Lower bounds from smaller clusters, for K⁺ π⁺ μ⁻ μ⁻

Four point charges move in continuous three-dimensional space, with H = Σ pᵢ²/2mᵢ + Σᵢ<ⱼ qᵢqⱼ/rᵢⱼ and ħ = 1. Particles 1 to 4 are K⁺, π⁺, μ⁻, μ⁻, with charges +1, +1, −1, −1 and masses 4.672, 1.321, 1, 1 in muon masses, so that energies are in muonic hartree. Only Coulomb forces act, and nothing decays. E is the bottom of the spectrum, at zero total momentum, with identical particles symmetric in space. Labels such as 13 name groups of particles. Bound E by splitting H.

Bounds are rounded outwards (lower ones down, upper ones up). Gaps, and percentages of them, come from the printed numbers.

If H is split into pieces, E is at least the sum of their ground energies. An attraction −g/r with kinetic energy νk²/2, where the momentum k is conjugate to the separation, has the ground energy −g²/(2ν). An isolated pair has ν = 1/mᵢ + 1/mⱼ:
attracting pairs | g | ν | energy alone
13, 14 | 1 | 1/4.672 + 1 | −0.4118
23, 24 | 1 | 1/1.321 + 1 | −0.2846

Drop the repulsions (12, 34) and divide each particle's kinetic energy equally among its attractions. Rounded down, the pairs get ν₁₃ = ν₁₄ = 0.6070; ν₂₃ = ν₂₄ = 0.8785, so E ≥ −½[2 × 1/0.6070 + 2 × 1/0.8785] ≥ −2.7858. Better, particle 1 gives 0.5 to 13 and 0.5 to 14; 2 gives 0.5 to 23 and 0.5 to 24; 3 gives 0.64 to 13 and 0.36 to 23; 4 gives 0.64 to 14 and 0.36 to 24. Then ν₁₃ = ν₁₄ = 0.7470; ν₂₃ = ν₂₄ = 0.7385, and E ≥ −½[2 × 1/0.7470 + 2 × 1/0.7385] ≥ −2.6928.

At zero total momentum p₁ can be eliminated, and any combination Σcₙpₙ with cⱼ − cᵢ = 1 (and c₁ = 0) is conjugate to the separation of i and j. A semidefinite program picks
k₁₃ = 0.37p₂ + p₃ + 0.18p₄, ν₁₃ = 0.941
k₁₄ = 0.37p₂ + 0.18p₃ + p₄, ν₁₄ = 0.941
k₂₃ = −0.56p₂ + 0.44p₃ − 0.13p₄, ν₂₃ = 1.129
k₂₄ = −0.56p₂ − 0.13p₃ + 0.44p₄, ν₂₄ = 1.129
To three decimals, Σνk² is 0.966p₂² + 1.209p₃² + 1.209p₄² + 0.43p₂·p₃ + 0.43p₂·p₄ + 0.419p₃·p₄, and twice the kinetic energy is 0.971p₂² + 1.214p₃² + 1.214p₄² + 0.428p₂·p₃ + 0.428p₂·p₄ + 0.428p₃·p₄. Unrounded, the latter minus the former is positive semidefinite. So E ≥ −½[2 × 1/0.941 + 2 × 1/1.129] ≥ −1.9485.

A triple can also keep part of a repulsion. Each takes a positive part of the kinetic form, which fixes its three ν (rounded here, with their shares of the isolated values; the rest of each is spent in triples that lack that pair). Its energy is at least inf (hφ)/φ for its Hamiltonian h and any φ > 0 (Barta). Here log φ is a polynomial of 255 terms in compactified distances, and Bernstein expansions verify the infimum. With optimized shares:
134: potential −0.57/r₁₃ − 0.57/r₁₄ + 0.62/r₃₄, with ν₁₃ = 0.5870 (48%), ν₁₄ = 0.5870 (48%), ν₃₄ = 0.3971 (20%). Its pair 13 alone would have −0.2767, and the triple is above −0.28123.
234: potential −0.38/r₂₃ − 0.38/r₂₄ + 0.38/r₃₄, with ν₂₃ = 0.6141 (35%), ν₂₄ = 0.6141 (35%), ν₃₄ = 0.0476 (2.4%). Its pair 23 alone would have −0.1176, and the triple is above −0.13342.
123 (and likewise 124): potential −0.43/r₁₃ − 0.62/r₂₃ + 0.5/r₁₂, with ν₁₃ = 0.5923 (49%), ν₂₃ = 0.9862 (56%), ν₁₂ = 0.0928 (9.6%). Its pair 23 alone would have −0.1949, and the triple is above −0.20666.
So E ≥ −0.28123 − 0.13342 − 2 × 0.20666 ≥ −0.8280.

Alternatively, keep all six forces. At each distance R of its nuclei, a hydrogen molecule's electrons lie above the clamped curve W(R), which includes 1/R and is bounded below separately. Let −ε(s) be the resulting lower bound on the nuclear motion sk²/2 + W, so that ε(0) = 1.1746. Let 3 and 4 play the molecule's electrons, with an inverse mass of at least a = 1, and keep only the relative motion of 1 and 2, whose inverse masses, rounded down, add up to ν = 0.971. Scaling gives s = ν/a ≥ 0.97, and E ≥ −ε/a = −1.0118/1 ≥ −1.0118. Better, give a share θ of the whole potential to this molecule, with a = 0.9957, and the rest to a second, of opposite charges, in which 1 and 2 play the electrons, with inverse mass b = 0.214. What is left lets the nuclei vibrate with s = (0.971 − 2b)/a ≥ 0.54 and (2 − 2a)/b ≥ 0.04. So E ≥ −1.0162θ²/a − 1.1181(1 − θ)²/b, whose maximum, near θ = 0.837, is at least −0.8539. The value ε = 1.0118 isn't set by the well, but is all that is proved about W beyond R = 170.

From above, 200 correlated Gaussians give E ≤ −0.7249, in ball arithmetic. Relative to that energy:
pieces | E ≥ | gap | seconds
pairs, equal shares | −2.7858 | 284% | –
pairs, tuned shares | −2.6928 | 271% | –
pairs, mixed momenta | −1.9485 | 169% | 0.02
triples | −0.8280 | 14% | 70
one hydrogen molecule | −1.0118 | 40% | –
two hydrogen molecules | −0.8539 | 18% | –
Thus −0.8280 ≤ E ≤ −0.7249, from the row for triples. Triples close 92% of the gap that pairs leave.

The rest is uncertified. The triples' own trial energies add up to −0.8222, so up to about 5.6% of their gap comes from bounding them, and the rest from the splitting. With the repulsions dropped, the best triples would give about −1.87. In the Gaussian state the repulsion is 0.324 (12) and 0.320 (34), or 53% of the pairs' gap of 1.2236. Each triple's mean in that state exceeds its bound. The last column is the loss, relative to |E|, of the best splitting without that triple and its copies.
triple | mean | excess, over all copies | loss without it
134 | −0.24996 | 0.03127 | 22%
234 | −0.10602 | 0.02740 | 14%
123 (×2) | −0.18451 | 0.04430 | 67%

The relaxations' optimal ⟨1/r⟩, beside the Gaussian state's:
pairs | coupling | pairs' optimum | triples' optimum | Gaussians
12 | +1 | dropped | 0.31 | 0.324
13, 14 | −1 | 1.06 | 0.63 | 0.600
23, 24 | −1 | 0.886 | 0.48 | 0.447
34 | +1 | dropped | 0.26 | 0.320